Kerr modes with hopping on a square

The a are boson annihilation operators, with no limit on the numbers n = a†a. Enclose the lowest eigenvalue E₀ of
  (a) H = 2a₁†a₁ + 2a₂†a₂ + 2a₃†a₃ + 2a₄†a₄ + a₁†²a₁² + a₂†²a₂² + a₃†²a₃² + a₄†²a₄² − (3a₁ + 3a₂ + 3a₃ + 3a₄ + 2a₂†a₁ + 2a₄†a₁ + 2a₃†a₂ + 2a₄†a₃ + h.c.)
  (b) H = −2a₁†a₁ − 2a₂†a₂ − 2a₃†a₃ − 2a₄†a₄ + 3a₁†²a₁² + a₂†²a₂² + a₃†²a₃² + 3a₄†²a₄² − (12a₁ + 6a₂ + 6a₃ + 12a₄ + 3a₂†a₁ + 2a₄†a₁ + 3a₃†a₂ + 3a₄†a₃ + h.c.)
  (c) H = −2a₁†a₁ − 2a₂†a₂ − 2a₃†a₃ − 2a₄†a₄ + a₁†²a₁² + a₂†²a₂² + a₃†²a₃² + a₄†²a₄² − (12a₁ + 12a₂ + 12a₃ + 12a₄ + 3a₂†a₁ + 3a₄†a₁ + 3a₃†a₂ + 3a₄†a₃ + h.c.)
  (d) H = 6a₁†a₁ + 6a₃†a₃ + a₁†²a₁² + a₂†²a₂² + a₃†²a₃² + a₄†²a₄² − (3a₁ + 4a₂ + 3a₃ + 4a₄ + 4a₂†a₁ + 6a₄†a₁ + 6a₃†a₂ + 4a₄†a₃ + h.c.)

(a) With |A|² = A†A, put each term that changes the n's into a square:
  2|a₁ − a₂|² = 2a₁†a₁ + 2a₂†a₂ − (2a₂†a₁ + h.c.)
  2|a₁ − a₄|² = 2a₁†a₁ + 2a₄†a₄ − (2a₄†a₁ + h.c.)
  2|a₂ − a₃|² = 2a₂†a₂ + 2a₃†a₃ − (2a₃†a₂ + h.c.)
  2|a₃ − a₄|² = 2a₃†a₃ + 2a₄†a₄ − (2a₄†a₃ + h.c.)
  (1/2)|−3 + 2a₁|² = 9/2 + 2a₁†a₁ − (3a₁ + h.c.)
  (1/2)|−3 + 2a₂|² = 9/2 + 2a₂†a₂ − (3a₂ + h.c.)
  (1/2)|−3 + 2a₃|² = 9/2 + 2a₃†a₃ − (3a₃ + h.c.)
  (1/2)|−3 + 2a₄|² = 9/2 + 2a₄†a₄ − (3a₄ + h.c.)
Since a†²a² = n(n − 1), what is left is −18 and a function of each whole number n:
  n₁(n₁ − 1) − 4n₁ ≥ −6, at n₁ = 2
  n₂(n₂ − 1) − 4n₂ ≥ −6, at n₂ = 2
  n₃(n₃ − 1) − 4n₃ ≥ −6, at n₃ = 2
  n₄(n₄ − 1) − 4n₄ ≥ −6, at n₄ = 2
The squares are nonnegative, so adding all this gives E₀ ≥ −42.

For an upper bound, take coherent states with α = (1.5, 1.5, 1.5, 1.5), which replace each a and a† by its α. Then ⟨H⟩ = 2·2.25 + 2·2.25 + 2·2.25 + 2·2.25 + 5.0625 + 5.0625 + 5.0625 + 5.0625 − 6·1.5 − 6·1.5 − 6·1.5 − 6·1.5 − 4·2.25 − 4·2.25 − 4·2.25 − 4·2.25 = −33.75.

Hence −42 ≤ E₀ ≤ −33.75, a gap of 24% of the trial energy's depth below the vacuum (at 0).

(b) Take
  (1/4)|4a₁ − 3a₂|² = 4a₁†a₁ + (9/4)a₂†a₂ − (3a₂†a₁ + h.c.)
  2|a₁ − a₄|² = 2a₁†a₁ + 2a₄†a₄ − (2a₄†a₁ + h.c.)
  3|a₂ − a₃|² = 3a₂†a₂ + 3a₃†a₃ − (3a₃†a₂ + h.c.)
  (1/4)|3a₃ − 4a₄|² = (9/4)a₃†a₃ + 4a₄†a₄ − (3a₄†a₃ + h.c.)
  6|−2 + a₁|² = 24 + 6a₁†a₁ − (12a₁ + h.c.)
  (3/5)|−5 + 2a₂|² = 15 + (12/5)a₂†a₂ − (6a₂ + h.c.)
  (3/5)|−5 + 2a₃|² = 15 + (12/5)a₃†a₃ − (6a₃ + h.c.)
  6|−2 + a₄|² = 24 + 6a₄†a₄ − (12a₄ + h.c.)
What is left is −78 and
  3n₁(n₁ − 1) − 14n₁ ≥ −24, at n₁ = 3
  n₂(n₂ − 1) − (193/20)n₂ ≥ −113/4, at n₂ = 5
  n₃(n₃ − 1) − (193/20)n₃ ≥ −113/4, at n₃ = 5
  3n₄(n₄ − 1) − 14n₄ ≥ −24, at n₄ = 3
So E₀ ≥ −365/2 = −182.5.

For an upper bound, take coherent states with α = (1.6, 2.2, 2.2, 1.6). Then ⟨H⟩ = −2·2.56 − 2·4.84 − 2·4.84 − 2·2.56 + 3·6.5536 + 23.4256 + 23.4256 + 3·6.5536 − 24·1.6 − 12·2.2 − 12·2.2 − 24·1.6 − 6·3.52 − 4·2.56 − 6·4.84 − 6·3.52 = −154.5472.

Hence −182.5 ≤ E₀ ≤ −154.5472, a gap of 18% of the trial energy's depth below the vacuum (at 0).

(c) Take
  3|a₁ − a₂|² = 3a₁†a₁ + 3a₂†a₂ − (3a₂†a₁ + h.c.)
  3|a₁ − a₄|² = 3a₁†a₁ + 3a₄†a₄ − (3a₄†a₁ + h.c.)
  3|a₂ − a₃|² = 3a₂†a₂ + 3a₃†a₃ − (3a₃†a₂ + h.c.)
  3|a₃ − a₄|² = 3a₃†a₃ + 3a₄†a₄ − (3a₄†a₃ + h.c.)
  (6/5)|−5 + 2a₁|² = 30 + (24/5)a₁†a₁ − (12a₁ + h.c.)
  (6/5)|−5 + 2a₂|² = 30 + (24/5)a₂†a₂ − (12a₂ + h.c.)
  (6/5)|−5 + 2a₃|² = 30 + (24/5)a₃†a₃ − (12a₃ + h.c.)
  (6/5)|−5 + 2a₄|² = 30 + (24/5)a₄†a₄ − (12a₄ + h.c.)
What is left is −120 and
  n₁(n₁ − 1) − (64/5)n₁ ≥ −238/5, at n₁ = 7
  n₂(n₂ − 1) − (64/5)n₂ ≥ −238/5, at n₂ = 7
  n₃(n₃ − 1) − (64/5)n₃ ≥ −238/5, at n₃ = 7
  n₄(n₄ − 1) − (64/5)n₄ ≥ −238/5, at n₄ = 7
So E₀ ≥ −1552/5 = −310.4.

For an upper bound, take coherent states with α = (2.5, 2.5, 2.5, 2.5). Then ⟨H⟩ = −2·6.25 − 2·6.25 − 2·6.25 − 2·6.25 + 39.0625 + 39.0625 + 39.0625 + 39.0625 − 24·2.5 − 24·2.5 − 24·2.5 − 24·2.5 − 6·6.25 − 6·6.25 − 6·6.25 − 6·6.25 = −283.75.

Hence −310.4 ≤ E₀ ≤ −283.75, a gap of 9.4% of the trial energy's depth below the vacuum (at 0).

(d) Take
  (1/5)|5a₁ − 4a₂|² = 5a₁†a₁ + (16/5)a₂†a₂ − (4a₂†a₁ + h.c.)
  (3/10)|5a₁ − 4a₄|² = (15/2)a₁†a₁ + (24/5)a₄†a₄ − (6a₄†a₁ + h.c.)
  (3/10)|4a₂ − 5a₃|² = (24/5)a₂†a₂ + (15/2)a₃†a₃ − (6a₃†a₂ + h.c.)
  (1/5)|5a₃ − 4a₄|² = 5a₃†a₃ + (16/5)a₄†a₄ − (4a₄†a₃ + h.c.)
  (3/2)|−2 + a₁|² = 6 + (3/2)a₁†a₁ − (3a₁ + h.c.)
  2|−2 + a₂|² = 8 + 2a₂†a₂ − (4a₂ + h.c.)
  (3/2)|−2 + a₃|² = 6 + (3/2)a₃†a₃ − (3a₃ + h.c.)
  2|−2 + a₄|² = 8 + 2a₄†a₄ − (4a₄ + h.c.)
What is left is −28 and
  n₁(n₁ − 1) − 8n₁ ≥ −20, at n₁ = 4
  n₂(n₂ − 1) − 10n₂ ≥ −30, at n₂ = 5
  n₃(n₃ − 1) − 8n₃ ≥ −20, at n₃ = 4
  n₄(n₄ − 1) − 10n₄ ≥ −30, at n₄ = 5
So E₀ ≥ −128.

For an upper bound, take coherent states with α = (2, 2.2, 2, 2.2). Then ⟨H⟩ = 6·4 + 6·4 + 16 + 23.4256 + 16 + 23.4256 − 6·2 − 8·2.2 − 6·2 − 8·2.2 − 8·4.4 − 12·4.4 − 12·4.4 − 8·4.4 = −108.3488.

Hence −128 ≤ E₀ ≤ −108.3488, a gap of 18% of the trial energy's depth below the vacuum (at 0).